At which order in the interaction does each density-matrix bound fail? 2-aminobutadiene (C₄H₇N), (6e, 6o)

The model geometry is C1, with these bond lengths in Å: C1–C2 1.33; C2–C3 1.46; C3–N 1.39; C3–C4 1.34; C1–H1 1.08; C1–H2 1.08; C2–H3 1.08; N–H4 1.01; N–H5 1.01; C4–H6 1.07; C4–H7 1.08. Angles: C3–C2–C1 126°, N–C3–C2 117°, C4–C3–C2 120°, H3–C2–C1 120°, H1–C1–C2 123°, H2–C1–C2 121°, H4–N–C3 115°, H5–N–C3 114°, H6–C4–C3 121°, H7–C4–C3 122°. Dihedrals: N–C3–C2–C1 7°, C4–C3–C2–C1 −170°, C3–C2–C1–H1 1°, H2–C1–C2–C3 180°, H4–N–C3–C2 34°, H5–N–C3–C2 168°, H6–C4–C3–C2 2°, H7–C4–C3–C2 179°, H3–C2–C1–H1 −178°. H is the Coulomb Hamiltonian of 6 electrons in the 6 active orbitals of a singlet CASSCF/cc-pVDZ solution, with 16 inner orbitals kept full. The orbitals listed are the canonical Hartree–Fock orbitals of this H. This finite model is defined by its integrals in double precision, and its lower bounds say nothing about the continuum.

Orbitals (main atomic weights):
1: σ(N–H5); N 2p 51%, H5 1s 37%
2: π(C–C); C2 2p 40%, C1 2p 26%, C3 2p 18%
3: π(C1–C2, C3–C4); C4 2p 44%, C1 2p 25%, C3 2p 19%
4: π*(C1–C2, C3–C4); C1 2p 36%, C4 2p 25%, C2 2p 24%
5: π*(C–C); C3 2p 38%, C2 2p 27%, C4 2p 18%
6: σ*(N–H5); H5 1s 58%, N 2p 26%

The determinant Φ with occupations |222000⟩ lies at −209.9688 hartree. E is H's lowest singlet eigenvalue, in millihartree (mEh) from there, and −E will be called the correlation energy. Now let F be Φ's Fock operator and H(λ) = F + λ(H − F), with integrals again in double precision. E(λ) is its lowest singlet eigenvalue minus ⟨Φ|H(λ)|Φ⟩. How do the lower bounds on E(λ)/λ² depend on λ?

Energy bounds are rounded outwards (lower ones down, upper ones up). The gaps and percentages that follow come from the printed numbers, and are rounded up where marked ≤.

⟨H⟩ is linear in the one- and two-electron density matrices (the moments), so its minimum under conditions that every state obeys is a lower bound, here certified in interval arithmetic. The minimizing moments are called the optimum. With annihilators a, occupations n = a†a and their total N, ⟨B†B⟩ ≥ 0 for any linear combination B of monomials aa (D), a†a† (Q) or a†a (G). For aaa (T1) or a†aa (T2), the three-electron terms cancel in ⟨B†B + BB†⟩ ≥ 0. The moments are spin-invariant, and obey the sum rules ⟨X(N − 6)⟩ = ⟨XS_z⟩ = 0 for X = 1 or a†a.

The orbital energies are −740, −421, −313, 177, 368, 763 mEh. As λ → 0, E/λ² tends to the MP2 energy. In it, moving electrons i,j → a,b gives −c(x² + y² − xy)/Δ, with the repulsion integrals x = (i,a|j,b) and y = (i,b|j,a), the rise Δ in orbital energies, and c = 1, 2 or 4 orderings of the indices. The largest terms are:
1,1 → 6,6: (1,6|1,6) = 187, so −187²/3006 = −11.6
2,3 → 4,5: (2,4|3,5) = −62 and (2,5|3,4) = −48, so −4×(62² + 48² − 62×48)/1279 = −9.9
3,3 → 4,4: (3,4|3,4) = 78, so −78²/980 = −6.2
2,2 → 4,4: (2,4|2,4) = 76, so −76²/1196 = −4.8
3,3 → 5,5: (3,5|3,5) = 68, so −68²/1362 = −3.4
2,2 → 5,5: (2,5|2,5) = 60, so −60²/1578 = −2.3
2,2 → 4,5: (2,4|2,5) = −20, so −2×20²/1387 = −0.6
From unrounded integrals, all terms add up to −40.60 (uncertified).

Bounds on E/λ², from above by the numerically exact full-CI state Ψ, with each gap as a share of that correlation energy. Pauli caps each spin orbital at one electron, and – was not solved. At λ = 2, the lowest state is no longer one that resembles Φ.
λ | weight of Φ | upper | D+Pauli | DQ | DG | DQG | DQG+T1 | DQG+T1+T2
1/32 | 0.99997 | −41.1544 | −32094 (77884%) | −98.4 (139%) | −42.096 (2.3%) | −41.987 (2.0%) | −41.1610 (0.016%) | –
1/16 | 0.99989 | −41.7261 | −16106 (38499%) | −98.5 (136%) | −42.683 (2.3%) | −42.572 (2.0%) | −41.7329 (0.016%) | –
1/8 | 0.9995 | −42.9193 | −8110 (18796%) | −98.7 (130%) | −43.908 (2.3%) | −43.793 (2.0%) | −42.9268 (0.017%) | −42.9194 (≤ 0.00024%)
1/4 | 0.9978 | −45.5263 | −4111 (8930%) | −99.1 (118%) | −46.584 (2.3%) | −46.458 (2.0%) | −45.5363 (0.022%) | −45.5264 (≤ 0.00022%)
1/2 | 0.9885 | −51.8316 | −2116 (3982%) | −100.6 (94%) | −53.057 (2.4%) | −52.897 (2.1%) | −51.8554 (0.046%) | −51.8321 (0.00096%)
1 | 0.911 | −71.4475 | −1182 (1554%) | −108.4 (52%) | −73.253 (2.5%) | −72.747 (1.8%) | −71.5262 (0.11%) | −71.4513 (0.0053%)
2 | 0.017 | −173.5809 | −882 (408%) | −559 (222%) | −174.902 (0.76%) | −174.662 (0.62%) | −173.6374 (0.033%) | −173.5875 (0.0038%)
−1/2 | 0.9955 | −33.4081 | −2374 (7006%) | −113.0 (238%) | −34.161 (2.3%) | −34.057 (1.9%) | −33.4216 (0.040%) | −33.4083 (≤ 0.00060%)
−1 | 0.987 | −28.4165 | −1366 (4707%) | −177.5 (525%) | −29.060 (2.3%) | −28.968 (1.9%) | −28.4422 (0.090%) | −28.4171 (0.0021%)
seconds at λ = 1 | – | – | 0.1 | 0.2 | 0.3 | 0.3 | 0.5 | 3.0

If a gap in E goes as λᵖ, then doubling λ multiplies the gap in E/λ² by 2ᵖ⁻².
conditions | λ | p
D+Pauli | 1/32 to 1/16 | 2 + log₂(16064.2739/32052.8456) = 1.0
DQ | 1/32 to 1/16 | 2 + log₂(56.7739/57.2456) = 2.0
DG | 1/32 to 1/16 | 2 + log₂(0.9569/0.9416) = 2.0
DQG | 1/32 to 1/16 | 2 + log₂(0.8459/0.8326) = 2.0
DQG+T1 | 1/32 to 1/16 | 2 + log₂(0.0068/0.0066) = 2.0
To judge by these couplings: D+Pauli fails already at first order; DQ, DG, DQG and DQG+T1 get the second-order (MP2) term wrong; DQG+T1+T2 is too tight to measure.

An eigenvalue is the least value of a condition's mean square over B with coefficients of norm 1. These are uncertified, like the moments below (– if above −10⁻⁵).
λ | 1/8 | 1/4 | 1/2 | 1 | 2 | −1/2 | −1
G at the DQ optimum | −0.0052 | −0.021 | −0.079 | −0.29 | −2.0 | −0.061 | −0.37
T1 at the DQG optimum | −0.00004 | −0.00019 | −0.00097 | −0.0064 | −0.056 | −0.00043 | −0.0014
T2 at the DQG optimum | −0.00007 | −0.00033 | −0.0016 | −0.011 | −0.091 | −0.00087 | −0.0030

At λ = 1/4, the DQ optimum violates G, for example on orbitals 4 [π*(C1–C2, C3–C4)] and 5 [π*(C–C)]. Take B₁ = a†₅↑a₄↓ and B₂ = a†₄↑a₅↓.
rounded mean of | Ψ | DQ
B₁†B₁ = n₄↓(1−n₅↑) = n₄↓ − n₄↓n₅↑ | 0.0009 | −0.0003
B₂†B₂ = (1−n₄↑)n₅↓ = n₅↓ − n₄↑n₅↓ | 0.0003 | −0.0003
B₁†B₂ = a†₄↓a₅↑a†₄↑a₅↓ = −a†₄↑a†₄↓a₅↓a₅↑ | −0.0005 | −0.0013
The last column's −0.0003 for B₁ is already impossible, and the cross term makes it worse. For B = B₁ + B₂, ⟨B†B⟩ = −0.0003 − 0.0003 − 2×0.0013 = −0.0032, against 0.0002 in Ψ.

At λ = 1/4, the DQG optimum violates T1, for example on orbitals 2 [π(C–C)], 4 [π*(C1–C2, C3–C4)] and 5 [π*(C–C)]. Take B₁ = a₅↓a₄↑a₂↑ and B₂ = a₅↑a₄↑a₂↓ (braces are anticommutators).
rounded mean of | Ψ | DQG
{B₁†, B₁} = n₂↑n₄↑n₅↓ + (1−n₂↑)(1−n₄↑)(1−n₅↓) = 1 − n₂↑ − n₄↑ − n₅↓ + n₂↑n₄↑ + n₂↑n₅↓ + n₄↑n₅↓ | 0.00028 | 0.00004
{B₂†, B₂} = n₂↓n₄↑n₅↑ + (1−n₂↓)(1−n₄↑)(1−n₅↑) | 0.00002 | −0.00001
{B₁†, B₂} = [n₄↑ + (1−n₄↑)]a†₂↑a†₅↓a₅↑a₂↓ = a†₂↑a†₅↓a₅↑a₂↓ | 0.00006 | 0.00013
The last column's −0.00001 for B₂ is already impossible, and the cross term makes it worse. For B = B₁ − B₂, ⟨B†B + BB†⟩ = 0.00004 − 0.00001 − 2×0.00013 = −0.00023, against 0.00018 in Ψ.

At λ = 2, the DQ optimum violates G, for example on orbitals 3 [π(C1–C2, C3–C4)], 4 [π*(C1–C2, C3–C4)] and 6 [σ*(N–H5)]. Take B₁ = a†₃↑a₆↓ and B₂ = a†₄↑a₆↓.
rounded mean of | Ψ | DQ
B₁†B₁ = (1−n₃↑)n₆↓ = n₆↓ − n₃↑n₆↓ | 0.061 | −0.160
B₂†B₂ = (1−n₄↑)n₆↓ = n₆↓ − n₄↑n₆↓ | 0.040 | −0.264
B₁†B₂ = −n₆↓a†₄↑a₃↑ | −0.002 | 0.710
The last column's −0.264 for B₂ is already impossible, and the cross term makes it worse. For B = B₁ − B₂, ⟨B†B⟩ = −0.160 − 0.264 − 2×0.710 = −1.844, against 0.105 in Ψ.

At λ = 2, the DQG optimum violates T1, for example on orbitals 2 [π(C–C)], 3 [π(C1–C2, C3–C4)], 4 [π*(C1–C2, C3–C4)] and 5 [π*(C–C)]. Take B₁ = a₄↓a₄↑a₃↑, B₂ = a₅↑a₄↓a₂↑ and B₃ = a₃↑a₂↓a₂↑.
rounded mean of | Ψ | DQG
{B₁†, B₁} = n₃↑n₄↑n₄↓ + (1−n₃↑)(1−n₄↑)(1−n₄↓) = 1 − n₃↑ − n₄↑ − n₄↓ + n₃↑n₄↑ + n₃↑n₄↓ + n₄↑n₄↓ | 0.251 | 0.238
{B₂†, B₂} = n₂↑n₄↓n₅↑ + (1−n₂↑)(1−n₄↓)(1−n₅↑) | 0.069 | 0.074
{B₃†, B₃} = n₂↑n₂↓n₃↑ + (1−n₂↑)(1−n₂↓)(1−n₃↑) | 0.046 | 0.035
{B₁†, B₂} = −[n₄↓ + (1−n₄↓)]a†₃↑a†₄↑a₅↑a₂↑ = −a†₃↑a†₄↑a₅↑a₂↑ | 0.120 | 0.134
{B₁†, B₃} = [n₃↑ + (1−n₃↑)]a†₄↑a†₄↓a₂↓a₂↑ = a†₄↑a†₄↓a₂↓a₂↑ | 0.059 | 0.098
{B₂†, B₃} = [n₂↑ + (1−n₂↑)]a†₄↓a†₅↑a₃↑a₂↓ = a†₄↓a†₅↑a₃↑a₂↓ | 0.014 | 0.021
For B = B₁ − B₂ − B₃, the last column gives ⟨B†B + BB†⟩ = 0.238 + 0.074 + 0.035 − 2×0.134 − 2×0.098 + 2×0.021 = −0.075, against 0.036 in Ψ.

At λ = −1, the DG optimum violates Q, for example on orbitals 1 [σ(N–H5)], 2 [π(C–C)], 3 [π(C1–C2, C3–C4)], 4 [π*(C1–C2, C3–C4)] and 5 [π*(C–C)]. Take B₁ = a†₃↑a†₅↓, B₂ = a†₁↑a†₁↓ and B₃ = a†₂↑a†₄↓.
rounded mean of | Ψ | DG
B₁†B₁ = (1−n₃↑)(1−n₅↓) = 1 − n₃↑ − n₅↓ + n₃↑n₅↓ | 0.0040 | 0.0041
B₂†B₂ = (1−n₁↑)(1−n₁↓) = 1 − n₁↑ − n₁↓ + n₁↑n₁↓ | 0.0022 | 0.0022
B₃†B₃ = (1−n₂↑)(1−n₄↓) = 1 − n₂↑ − n₄↓ + n₂↑n₄↓ | 0.0019 | 0.0017
B₁†B₂ = a₅↓a₃↑a†₁↑a†₁↓ = a†₁↑a†₁↓a₅↓a₃↑ | 0.0000 | 0.0013
B₁†B₃ = a₅↓a₃↑a†₂↑a†₄↓ = a†₂↑a†₄↓a₅↓a₃↑ | 0.0025 | 0.0026
B₂†B₃ = a₁↓a₁↑a†₂↑a†₄↓ = a†₂↑a†₄↓a₁↓a₁↑ | 0.0000 | −0.0012
For B = B₁ − B₂ − B₃, the last column gives ⟨B†B⟩ = 0.0041 + 0.0022 + 0.0017 − 2×0.0013 − 2×0.0026 − 2×0.0012 = −0.0022, against 0.0031 in Ψ.

The DQ gap is 20 times the DG gap with repulsion (λ = 1), and 232 times it with attraction (λ = −1).